Josephson array at offset charge 1/4 on the chain: moment bootstrap

On the infinite chain, each site has a phase θ and an integer charge n = −i∂/∂θ. A site has 2 neighbours. With ν = n − 1/4 and θ_ij = θ_i − θ_j,
H = ½ Σ ν_i² − (2/3) Σ_⟨ij⟩ cos θ_ij.
Bound the ground-state energy per site, e.

Bounds and proved ranges are rounded outwards (lower ends down, upper ends up). Gaps come from the rounded bounds.

A first lower bound is an uncertainty relation. Let C + iS = (2/3) Σ_j exp i(θ − θ_j) around a site, so that C² + S² ≤ 16/9. For A = ν − i(1/2)S, A†A ≥ 0 reads ν² ≥ ½C − ¼S². A site's energy is at least ½ν² − ½C ≥ (1/8)C² − ¼C − 2/9, so e ≥ −25/72. Using instead ν² ≥ 1/16 and C ≤ 4/3 gives −61/96.

Trial states give the upper bounds −0.1575 from a mean-field product with ⟨n⟩ = 0.24 and |⟨exp iθ⟩| = 0.74; −0.1864 from a product of clusters of 4 sites; −0.1930, −0.2021, −0.2030 and −0.2031 from matrix-product states of bond dimension 2, 4, 8 and 12.

The bootstrap works with the moments of a large periodic lattice's ground state, which stays a ground state when averaged over the space group, complex conjugation and the global phase. Let 1 be a neighbour of site 0, with a prime for another such neighbour, and average over the choices. Products are Weyl-ordered. Then
e = ½⟨ν²⟩ − (2/3)⟨cos(θ₀ − θ₁)⟩.
Minimizing this under constraints that the ground state obeys gives a lower bound. For any operators O, the matrix ⟨O†O′⟩ is positive (positivity), and ⟨[H, O]⟩ = 0 (stationarity). As no O can lower the energy, the matrix G(O, O′) = ½⟨O†[H, O′] + O′†[H, O]⟩ is positive too (stability). For example,
⟨[H, ν₀ exp i(θ₀ − θ₁)]⟩ = −1/3 − (1/3)⟨cos(θ₁ − θ₁′)⟩ − ⟨ν₀ν₁ cos(θ₀ − θ₁)⟩ + ⟨ν₀² cos(θ₀ − θ₁)⟩ + (1/3)⟨cos(2θ₀ − 2θ₁)⟩ + (1/3)⟨cos(2θ₀ − θ₁ − θ₁′)⟩ = 0
G(exp(iθ), exp(iθ)) = 1/2 + ⟨ν⟩
G(exp(−iθ), exp(−iθ)) = 1/2 − ⟨ν⟩
G(exp i(θ₀ − θ₁), exp i(θ₀ − θ₁)) = 1

The first rung is positivity for the operators 1, ν₀, and ν_j and exp ±iθ_0j for the 2 neighbours j of site 0. Later rungs add stationarity and stability, which grow with the moments in use, and these groups of operators (not counting any that the first rung has):
phases (15 operators): exp iθ within seven steps
far (24 operators): ν and exp iθ_ij on bonds with an end within four steps
two-step (6 operators): exp iθ_ik for two-step paths ijk that contain site 0
doubles (18 operators): exp 2iθ_ij on bonds with an end within two steps, and exp ±i(θ_ji + θ_jk) for paths ijk that contain site 0
kicks (76 operators): exp iθ_i times 1, ν_i, ν_j or exp iθ_ij, and adjoints, on the same bonds
currents (24 operators): ν_i exp ±iθ_ij there
integers: ⟨O†N(N − 1)O′⟩ is positive for phase factors O, as N = n₀ or n₀ + n_j is a whole number
Each dual certificate is checked in interval arithmetic. Its residual is controlled by a priori bounds from ⟨ν²⟩ ≤ 1.4, which holds because e is at most the energy of n = 0.

Each row keeps the earlier constraints. Where there was a choice, the first column shows the gap that each candidate would leave, and the best was taken. Gaps to −0.2031 are relative to the best trial state's gain over the state n = 0, which is 1/32 + 0.2031 ≈ 0.2344.
gap if added | added | moments | largest matrix | e ≥ | gap | seconds (other candidates excluded)
– | first rung | 10 | 8 | −0.3115 | 46% | 0.01
phases 46%, far 36%, two-step 38%, doubles 26%, kicks 18%, currents 21%, integers 46%, stationarity 46%, stability 46% | kicks | 113 | 38 | −0.2454 | 18% | 0.07
phases 18%, far 17%, two-step 18%, doubles 18%, currents 18%, integers 17%, stationarity 18%, stability 18% | far | 145 | 38 | −0.2419 | 17% | 0.1
phases 17%, two-step 16%, doubles 16%, currents 16%, integers 16%, stationarity 16%, stability 17% | integers | 243 | 38 | −0.2402 | 16% | 0.2
phases 16%, two-step 16%, doubles 15%, currents 13%, stationarity 15%, stability 16% | currents | 294 | 56 | −0.2347 | 13% | 0.2
phases 13%, two-step 12%, doubles 11%, stationarity 11%, stability 13% | doubles | 371 | 74 | −0.2282 | 11% | 0.3
phases 11%, two-step 10%, stationarity 9.8%, stability 11% | stationarity | 371 | 74 | −0.2261 | 9.8% | 0.3
phases 9.8%, two-step 9.1%, stability 9.8% | two-step | 474 | 80 | −0.2245 | 9.1% | 0.5
phases 9.1%, stability 9.1% | phases | 502 | 80 | −0.2245 | 9.1% | 0.5
– | stability | 672 | 80 | −0.2245 | 9.1% | 0.9
The last rung has 38 stationarity equations. Its gap is 14% without currents, 11% without far, 10% without doubles, 10% without integers, 10% without stationarity, 9.8% without two-step and still 9.1% without any one of kicks, phases or stability.

Some optimal moments of the first and last rungs follow. They are uncertified, and quantities at an optimum use their unrounded values. Extremizing a moment on the last rung, with the energy held below the best trial state's, proves a range for it. A dash marks a first-rung moment that isn't in e.
moment | first rung | last rung | proved range
⟨ν⟩ | – | −0.03 | −0.18 to 0.17
⟨ν²⟩ | 0.25 | 0.35 | 0.29 to 0.46
⟨cos(θ₀ − θ₁)⟩ | 0.65 | 0.60 | 0.52 to 0.65
⟨ν₀ν₁⟩ | – | −0.13 | −0.21 to −0.07
⟨cos(2θ₀ − 2θ₁)⟩ | – | 0.131 | 0.077 to 0.172
The mean charge ⟨n⟩ = ⟨ν⟩ + 1/4 is strictly between 0 and 1, which excludes a Mott insulator of integer filling. In all, −0.2245 ≤ e ≤ −0.2031. Fitted to the last rung's moments, the operator A ≈ ν₀ + 0.032 − 0.58i Σ_j sin θ_0j + 0.074i Σ_j sin 2θ_0j has ⟨A†A⟩ = 0.022 before rounding, against 0.35 for its first term alone, so its square is a nearly tight constraint.

With kicks, far, integers, currents and doubles added, at other Josephson couplings:
factor | e ≥ | trial state's e | ⟨ν⟩
1/4 | 0.0152 | 0.0175 | −0.254 to −0.186
1/2 | −0.048 | −0.027 | −0.27 to 0.12
2 | −0.671 | −0.652 | −0.19 to 0.19
4 | −1.695 | −1.676 | −0.20 to 0.20